The Hartree–Fock weight in HSiBr, from energy moments

HSiBr lies in the yz plane, with z pointing from Si to Br and H on the +y side. It has Si–H = 1.54 Å, Si–Br = 2.27 Å and ∠HSiBr = 95°. Ĥ is the Coulomb Hamiltonian of 12 electrons (38 more are frozen) in 9 orbitals: 15a′² 16a′² 17a′² 6a″² 18a′² 19a′² of Hartree–Fock (RHF) in cc-pVDZ, and the 3 virtual combinations closest to the STO-3G space. Its rounded integrals define a finite-basis problem, not the continuum one. Energies are in mEh, with totals counted from E(RHF) = −2861.893 Eh. The Fock levels are 15a′ −1011 (91% on Br), 16a′ −664 (57% on Si), 17a′ −486 (52% on Br), 6a″ −430, 18a′ −430, 19a′ −346 (60% on Si), 7a″ 102 (94% on Si), 20a′ 251 (74% on Si) and 21a′ 419 (59% on Si). Percentages are uncertified weights of orbitals on atoms and, below, of vectors in excitations i → a of the RHF determinant (only the largest are listed).

ψ is the lowest of 1316 ¹A′ states (in Cs), with energy E₀. Bound w = |⟨Φ|ψ⟩|², for the RHF determinant Φ, from its Lanczos coefficients a_k (diagonal) and b_k, which encode its energy moments, and a sharp floor under the second level. Bounds are rounded outwards. Widths are taken from the printed bounds; other table entries, intermediate steps and diagnostics use unrounded values.

As exceptions, (V/D)², the share of the variance and the share of the slack come from the printed numbers.

The second ¹A′ level (83% 6a″ → 7a″), rounded down, is β = 234. A verified Cholesky factorization of Ĥ − β plus a rank-one term proves that only ψ lies below it (this step needs the whole matrix, and is not timed below). So w is Φ's whole weight below 234. These are the heaviest excitations in ψ, each with the norm V and mean energy D of its part of ĤΦ, and the first-order weight (V/D)² (all uncertified):
excitation | coupling V | energy D | (V/D)² | weight in ψ
19a′² → 7a″² | 34 | 423 | 0.0065 | 0.0053
16a′ 19a′ → 7a″² | 45 | 747 | 0.0036 | 0.0048
17a′ 19a′ → 21a′² | 56 | 1298 | 0.0019 | 0.0028
16a′² → 7a″² | 53 | 1046 | 0.0026 | 0.0026
17a′ 6a″ → 7a″ 20a′ | 44 | 938 | 0.0022 | 0.0021

Their V² make up 27% of the variance, b₁² = 204.22². With a₁ = 0, Cantelli's inequality gives w ≥ 234²/(234² + 204.22²) ≈ 0.567. Next, a₂ = 1168.93, so the Ritz values are 584.465 ∓ √(584.465² + 204.22²) = −34.65 and 1203.58. As E₀ is below the first, averaging (Ĥ − 1203.58)² in Φ gives w ≤ (204.22² + 1203.58²)/1238.23² ≈ 0.973 (Gauss). For the other side, the pivots of the Lanczos matrix minus β start from d₁ = −234, with d₂ = 1168.93 − 234 + 204.22²/234 = 1113.2. Closing the chain with a* = β + b₂²/d₂ = 234 + 479.14²/1113.2 = 440.2 makes β an eigenvalue, with the levels −54.9, 234 and 1430 (Gauss–Radau) and the lowest eigenvector (1, −0.2687, 0.2600). No spectrum with these moments has less weight below β (Chebyshev–Markov–Stieltjes), so w ≥ 1/(1 + 0.2687² + 0.2600²) ≈ 0.877.

Repeating this for 10 steps (8 ms to find a_k and b_k), the lowest levels also enclose E₀ (Lehmann, Ritz). The last column uses the uncertified w = 0.95579:
k | a_k | b_k | d_k | a* | E₀ ≥ | E₀ ≤ | w ≥ | w ≤ | width/(1 − w)
1 | 0 | 204 | −234 | 56 | −178.3 | 0 | 0.567 | 1 | 9.8
2 | 1169 | 479 | 1113 | 440 | −54.9 | −34.6 | 0.877 | 0.973 | 2.2
3 | 1800 | 920 | 1360 | 856 | −43.6 | −38.5 | 0.933 | 0.964 | 0.70
4 | 2450 | 1306 | 1594 | 1304 | −41.3 | −39.5 | 0.947 | 0.960 | 0.29
5 | 3131 | 1615 | 1827 | 1662 | −40.61 | −39.88 | 0.9520 | 0.9582 | 0.14
6 | 3830 | 2029 | 2168 | 2132 | −40.38 | −40.03 | 0.9539 | 0.9572 | 0.075
7 | 4503 | 2228 | 2371 | 2327 | −40.28 | −40.11 | 0.9548 | 0.9567 | 0.043
8 | 4695 | 2401 | 2368 | 2667 | −40.237 | −40.150 | 0.9552 | 0.9564 | 0.027
9 | 4703 | 1835 | 2035 | 1888 | −40.215 | −40.176 | 0.95554 | 0.95605 | 0.012
10 | 3958 | 2027 | 2070 | 2218 | −40.206 | −40.186 | 0.95566 | 0.95594 | 0.0063

At k = 3, 74% of the slack is in the lower bound, whose spectrum puts 0.040 at 234. The true second level has 0.0016, and the heaviest excited levels have 0.0041 at 344 (83% 19a′² → 7a″²), 0.0067 at 708 (30% 16a′ → 21a′) and 0.0021 at 999 (23% 19a′² → 21a′²), uncertified. Lowering β to 97 or 15 would leave w ≥ 0.868 or 0.593. Knowing E₀ = −40.20 would give Eckart's w ≥ 234/274.20 ≈ 0.853, and Gordon's w ≤ 1/(1 + (40.20/204.22)²) ≈ 0.963, and then [0.944, 0.959] at k = 2, [0.9528, 0.9568] at k = 3 and [0.9547, 0.9563] at k = 4.

Varying Si–Br, with new orbitals each time:
Si–Br | b₁ | a₂ | b₂ | β | w ≥ (Cantelli) | w at k = 2 | w later | heaviest excitation
2.00 Å | 207 | 1287 | 536 | 296 | 0.671 | [0.905, 0.977] | [0.9586, 0.9633] at k = 5 | 0.57% 19a′² → 7a″²
2.27 Å | 204 | 1169 | 479 | 234 | 0.567 | [0.877, 0.973] | [0.9539, 0.9572] at k = 6 | 0.53% 19a′² → 7a″²
2.70 Å | 200 | 1050 | 437 | 162 | 0.396 | [0.816, 0.968] | [0.9453, 0.9485] at k = 7 | 0.39% 16a′² → 7a″²
3.10 Å | 197 | 1001 | 423 | 118 | 0.264 | [0.746, 0.966] | [0.9378, 0.9415] at k = 8 | 0.59% 18a′ 19a′ → 20a′²
3.60 Å | 195 | 977 | 414 | 73 | 0.123 | [0.620, 0.965] | [0.9289, 0.9330] at k = 10 | 1.6% 19a′² → 20a′²

So w falls at each step from 2.00 Å to 3.60 Å.